Cutting a 12-site piece of the triangular lattice into fragments: lower bounds in the Hubbard model

The sites, with one orbital each, lie on a triangular grid:

   1   2   3   4   5
 6   7   8   9  10  11
          12

The 21 nearest-neighbour bonds are 1–2–3–4–5, 6–7–8–9–10–11, 1–6, 1–7, 2–7, 2–8, 3–8, 3–9, 4–9, 4–10, 5–10, 5–11, 8–12 and 9–12. The Hamiltonian is H = −t Σ hᵢⱼ + U Σ nᵢ↑nᵢ↓, where hᵢⱼ = Σσ (c†ᵢσ cⱼσ + h.c.) hops along a bond. Here t = 1 and U = 2, so energies are in units of t.

We bound E₀, the lowest energy of this finite lattice model with six electrons, using interacting pieces of at most six sites.

Bounds are rounded outwards (lower ones down, upper ones up, after a tiny safety margin that can shift even round values), unless marked “about”. Gaps and percentages come from the printed numbers.

From above, the best determinant found gives −15.511 and a Lanczos vector of spin 0 over 48,400 determinants gives E₀ ≤ −15.768, with a hopping energy of −16.8. For a lower bound, put xᵢ = nᵢ − 1 and qᵢ = xᵢ²/2. Since Σxᵢ = −6, the on-site terms equal 2Σqᵢ − 6, and any multiple μ(Σxᵢ + 6) can be subtracted. If H is cut into pieces, E₀ is at least the sum of their lowest eigenvalues, each taken over all electron numbers N and spins S (Anderson's bound).

Start with the bonds. Each term is shared equally among those of the 21 pieces that contain it. Here μ = −4.2, which leaves a constant of 19.2. Like pieces share a row.

piece | how many | N, S | energy ≥
−h₁₂ + (2/3)q₁ + 0.5q₂ + 1.4x₁ + 1.05x₂ | 4 | 1, 1/2 | −1.943
−h₁₆ + (2/3)q₁ + q₆ + 1.4x₁ + 2.1x₆ | 2 | 0, 0 | −2.667
−h₂₃ + 0.5(q₂ + q₃) + 1.05(x₂ + x₃) | 4 | 1, 1/2 | −1.801
−h₂₈ + 0.5q₂ + 0.4q₈ + 1.05x₂ + 0.84x₈ | 6 | 2, 0 | −1.797
−h₆₇ + q₆ + 0.5q₇ + 2.1x₆ + 1.05x₇ | 2 | 0, 0 | −2.401
−h₈₉ + 0.4(q₈ + q₉) + 0.84(x₈ + x₉) | 1 | 2, 0 | −1.810
−h₈,₁₂ + 0.4q₈ + q₁₂ + 0.84x₈ + 2.1x₁₂ | 2 | 0, 0 | −2.241

So E₀ ≥ 19.2 − 4×1.943 − 2×2.667 − 4×1.801 − 6×1.797 − 2×2.401 − 1.810 − 2×2.241 = −22.986. The pieces' ground states disagree: ⟨q₇⟩ is 0.217 in {1, 7} but 0.500 in {6, 7} (the symmetry-averaged trial state has 0.267). Moving a little of a term to the piece where it contributes the higher energy raises the sum.

The next table tunes the shares, then adds a free-electron piece that spans the whole graph (its minimum is −Σ|one-electron levels|), and then lets overlapping pieces trade terms Sᵢ·Sⱼ, xᵢxⱼ and longer hops that cancel in the sum. Each entry has its own tuned μ. A piece that lies inside a larger one is dropped.

pieces | how many | sites in each | equal | tuned | free piece | trades | gap/hopping energy | seconds
bonds | 21 | 2 | −22.921 | −21.663 | −16.956 | −16.956 | 7.1% | 1.3
stars (a site and its neighbours) | 7 | 5–6 | −17.720 | −16.548 | −16.185 | −15.971 | 1.2% | 5.2
connected triples | 39 | 3 | −22.806 | −21.160 | −16.482 | −16.265 | 3.0% | 5.1
triangles | 10 | 3 | −21.755 | −21.179 | −16.482 | −16.458 | 4.1% | 1.1
connected sets of four | 71 | 4 | −21.747 | −19.731 | −16.436 | −16.064 | 1.8% | 62
fused triangles (joined in pairs where they share a bond) | 9 | 4 | −20.451 | −19.765 | −16.444 | −16.166 | 2.4% | 1.5

For the stars, the three steps remove 60%, 19% and 11% of the equal shares' gap. Without the free piece, the tuned bonds, connected triples, triangles, connected sets of four and fused triangles do worse than simply dropping U, which gives about −17.06.

Here is a whole certificate on the stars, with the shares from the column “free piece” rounded. Here μ = −2.05, which leaves a constant of 6.3. Three pieces are left with no terms. Copies are images under the symmetry (1↔5, 2↔4, 6↔11, 7↔10, 8↔9). A piece's slack is its mean in the symmetry-averaged trial state less its bound.

piece | copies | N, S | energy ≥ | slack
−0.3(h₁₂ + h₂₈) − 0.85h₁₆ − 0.8h₁₇ − 0.6h₂₇ − 0.4h₆₇ − 0.2h₇₈ + 2(q₁ + q₆) + 1.65q₂ + 2.05q₇ + 0.2q₈ + 1.6x₁ + 0.95x₂ + 1.5x₆ + 1.45x₇ + 0.15x₈ | 2 | 3, 1/2 | −3.685 | 0.066
−0.2(h₂₃ + h₃₈) − 0.1(h₂₇ + h₇₈ + h₈₉) − 0.15h₂₈ − 0.25(h₃₉ + h₈,₁₂) − 0.05h₉,₁₂ + 0.35q₂ + q₃ + q₁₂ − 0.05q₇ + 1.25q₈ + 0.55q₉ + 0.25x₂ + 0.65x₃ + 0.05x₇ + 0.6x₈ + 0.3x₉ + 0.5x₁₂ | 2 | 3, 1/2 | −1.147 | 0.101
−0.7(h₁₂ + h₄₅ + h₇₈ + h₈,₁₂ + h₉,₁₀ + h₉,₁₂) − 0.15(h₁₆ + h₅,₁₁) − 0.2(h₁₇ + h₅,₁₀) − 0.8(h₂₃ + h₃₄ + h₈₉) − 0.3(h₂₇ + h₄,₁₀) − 0.55(h₂₈ + h₃₈ + h₃₉ + h₄₉) − 0.6(h₆₇ + h₁₀,₁₁) + 0.45(x₁ + x₅) + 0.85(x₂ + x₄) + 0.75x₃ + 0.55(x₆ + x₇ + x₁₀ + x₁₁) + x₈ + x₉ + 1.05x₁₂ | 1 | free | −12.854 | 0.116

So E₀ ≥ 6.3 − 2×3.685 − 2×1.147 − 12.854 = −16.218. The slacks of all copies add up to 0.450, which is this certificate's gap, and 45% of that lies in the piece on {2, 3, 7, 8, 9, 12} and its image. The best entry in the table of all the cuts gives −15.971 ≤ E₀ ≤ −15.768.